When does the tail 1/r⁶ − 1/r¹⁰ outside a hard core first bind in the d wave? Pointwise and averaged bounds

Take H = −∇² − g v(r) (ħ = 1, mass ½) in the continuum in three dimensions, with v(r) = 1/r⁶ − 1/r¹⁰ outside a hard core at r = 1, where the wavefunction vanishes. Bound states with ℓ = 2 appear at g = g₁, g₂, …. Write the radial function at zero energy as f/r³, and bound g₁ by iterating from f₀ = 1. Compare the start 1 − 1/r⁴, and the case of ℓ = 3.

Bounds are rounded outwards (lower ones down, upper ones up), and Temple's parameter ρ is rounded down. Errors and gaps come from the printed numbers.

Let h = Gf be the bounded solution of −h″ + 4h′/r = v f with h(1) = 0. G has a positive kernel and eigenvalues 1/gⱼ, so g₁ lies between the extremes of f/Gf for any positive f (Collatz–Wielandt). Put fₙ₊₁ = Gfₙ.

v f₀ = 1/r⁶ − 1/r¹⁰
f₁ = 17/936 − 1/(36r⁴) + 1/(104r⁸)
f₀/f₁ has its minimum 1/(17/936) = 936/17 ≈ 55.059 at r = ∞, and diverges at r = 1. Indeed f₀ − (936/17)f₁ = z⁴(26 − 9z⁴)/17 ≥ 0, with z = 1/r.
v f₁ = 17/(936r⁶) − 43/(936r¹⁰) + 35/(936r¹⁴) − 1/(104r¹⁸)
f₂ = 45343/208510848 − 17/(33696r⁴) + 43/(97344r⁸) − 35/(190944r¹²) + 1/(34944r¹⁶)
f₁/f₂ has its minimum (17/936)/(45343/208510848) = 3787056/45343 ≈ 83.520 at r = ∞, and has its maximum, from the slopes, (4/117)/(368/1628991) = 13923/92 ≈ 151.34 at r = 1. Indeed f₁ − (3787056/45343)f₂ = z⁴(1 − z⁴)(15626 − 14059z⁴ + 2601z⁸)/1088232 ≥ 0, with z = 1/r. Then f₃ and f₄ are found in the same way, but not written out.

G is symmetric, so aᵢ₊ⱼ = ∫₁^∞ v fᵢ fⱼ dr/r⁴ depends only on i + j, and each aₖ/aₖ₊₁ is a Rayleigh quotient above g₁.
a₀ = 1/9 − 1/13 = 4/117 ≈ 0.03418803
a₁ = 17/8424 − 43/12168 + 35/15912 − 1/2184 = 368/1628991 ≈ 0.0002259067, a₀/a₁ = 13923/92 ≈ 151.3370
a₂ ≈ 2.013849×10⁻⁶, a₁/a₂ = 1950975/17392 ≈ 112.1766
a₃ ≈ 1.898374×10⁻⁸, a₂/a₃ ≈ 106.0828
a₄ ≈ 1.815398×10⁻¹⁰, a₃/a₄ ≈ 104.5707

Temple's inequality needs a number ρ ≤ g₂. Here Tr G = ∫₁^∞ r v (1 − 1/r⁵) dr/5 = 17/936 ≈ 0.018162, so g₁ ≤ a₁/a₂ ≤ 112.2 gives g₂ ≥ 1/(17/936 − 1/112.2) ≥ 108. Likewise Tr G² = 1369/13031928 ≈ 0.00010505 gives g₂ ≥ 197. With ρ = 197, g₁ ≥ (ρaₖ₊₁ − aₖ)/(ρaₖ₊₂ − aₖ₊₁) if the numerator is positive, and k = 0 gives about 0.0103156/0.000170822. The row for fₙ gives the extremes of fₙ₋₁/fₙ, and then Temple's lower and Rayleigh's upper bound from the unrounded moments up to a₂ₙ, each pair with its relative gap.

iterate | least ratio | greatest | gap/g₁ | Temple | Rayleigh | gap/g₁
f₁ | 55 | none | open | 60 | 112.2 | 50%
f₂ | 83 | 152 | 66% | 102.8 | 104.58 | 1.7%
f₃ | 96.2 | 112.2 | 15% | 103.870 | 104.014 | 0.14%
f₄ | 101.2 | 106.1 | 4.7% | 103.9491 | 103.9627 | 0.013%

A validated node count gives 103.95718 < g₁ < 103.95719, and g₂ ≈ 333.7. Measured from the middle of that interval, the last step divided the least ratio's error by 2.8 and Rayleigh's by 10. Knowing g₂ ≥ 333 would raise Temple's bound at f₂ to 103.878, and cut its error from 1.1% to 0.076%.

Starting instead from f₀ = 1 − 1/r⁴:
v f₀ = 1/r⁶ − 2/r¹⁰ + 1/r¹⁴
f₁ = 107/7956 − 1/(36r⁴) + 1/(52r⁸) − 1/(204r¹²)
f₀/f₁ has its minimum 1/(107/7956) = 7956/107 ≈ 74.355 at r = ∞, and has its maximum, from the slopes, 4/(32/1989) = 1989/8 = 248.625 at r = 1. Indeed f₀ − (7956/107)f₁ = 3z⁴(1 − z⁴)(38 − 13z⁴)/107 ≥ 0, with z = 1/r.
v f₁ = 107/(7956r⁶) − 82/(1989r¹⁰) + 11/(234r¹⁴) − 16/(663r¹⁸) + 1/(204r²²)
f₂ = 118579/814495500 − 107/(286416r⁴) + 41/(103428r⁸) − 11/(47736r¹²) + 1/(13923r¹⁶) − 1/(102000r²⁰)
f₁/f₂ has its minimum (107/7956)/(118579/814495500) = 10954125/118579 ≈ 92.378 at r = ∞, and has its maximum, from the slopes, (32/1989)/(5504/40724775) = 20475/172 ≈ 119.04 at r = 1.
a₀ = 1/9 − 3/13 + 3/17 − 1/21 = 128/13923 ≈ 0.009193421
a₁ = 107/71604 − 145/34476 + 3/578 − 283/83538 + 77/66300 − 1/5916 ≈ 0.00008349165, a₀/a₁ = 1442025/13096 ≈ 110.1119
a₂ ≈ 7.905627×10⁻⁷, a₁/a₂ = 77952303/738112 ≈ 105.6104
So a₁/a₂ gives g₁ ≤ 105.7, an error of 1.7% instead of 7.9%, and f₁/f₂ lies between 92 and 120, a gap of 27% instead of 66%.

For ℓ = 3, the radial function is f/r⁴, −h″ + 6h′/r = v f with h(1) = 0, and aᵢ₊ⱼ = ∫₁^∞ v fᵢ fⱼ dr/r⁶. From f₀ = 1:
v f₀ = 1/r⁶ − 1/r¹⁰
f₁ = 19/1320 − 1/(44r⁴) + 1/(120r⁸)
f₀/f₁ has its minimum 1/(19/1320) = 1320/19 ≈ 69.474 at r = ∞, and diverges at r = 1. Indeed f₀ − (1320/19)f₁ = z⁴(30 − 11z⁴)/19 ≥ 0, with z = 1/r. Then f₂ is found in the same way, but not written out.
a₀ = 1/11 − 1/15 = 4/165 ≈ 0.02424242
a₁ = 19/14520 − 49/19800 + 41/25080 − 1/2760 = 1264/11897325 ≈ 0.0001062424, a₀/a₁ = 72105/316 ≈ 228.1804
a₂ = 15616/23812754625 ≈ 6.557830×10⁻⁷, a₁/a₂ = 3636765/22448 ≈ 162.0084
a₃ ≈ 4.349188×10⁻⁹, a₂/a₃ ≈ 150.7829
a₄ ≈ 2.944966×10⁻¹¹, a₃/a₄ ≈ 147.6821
Tr G² = 1763/31726200 ≈ 0.000055569 and g₁ ≤ a₁/a₂ ≤ 162.1 allow ρ = 238. Temple's quotient at f₂ is about (3.79324×10⁻⁷)/(2.65983×10⁻⁹), so the moments give 142.6 ≤ g₁ ≤ 147.7, while f₁/f₂ lies between 109 and 229. These gaps are 3.5% and 82% of the node count's g₁ ≈ 146.2.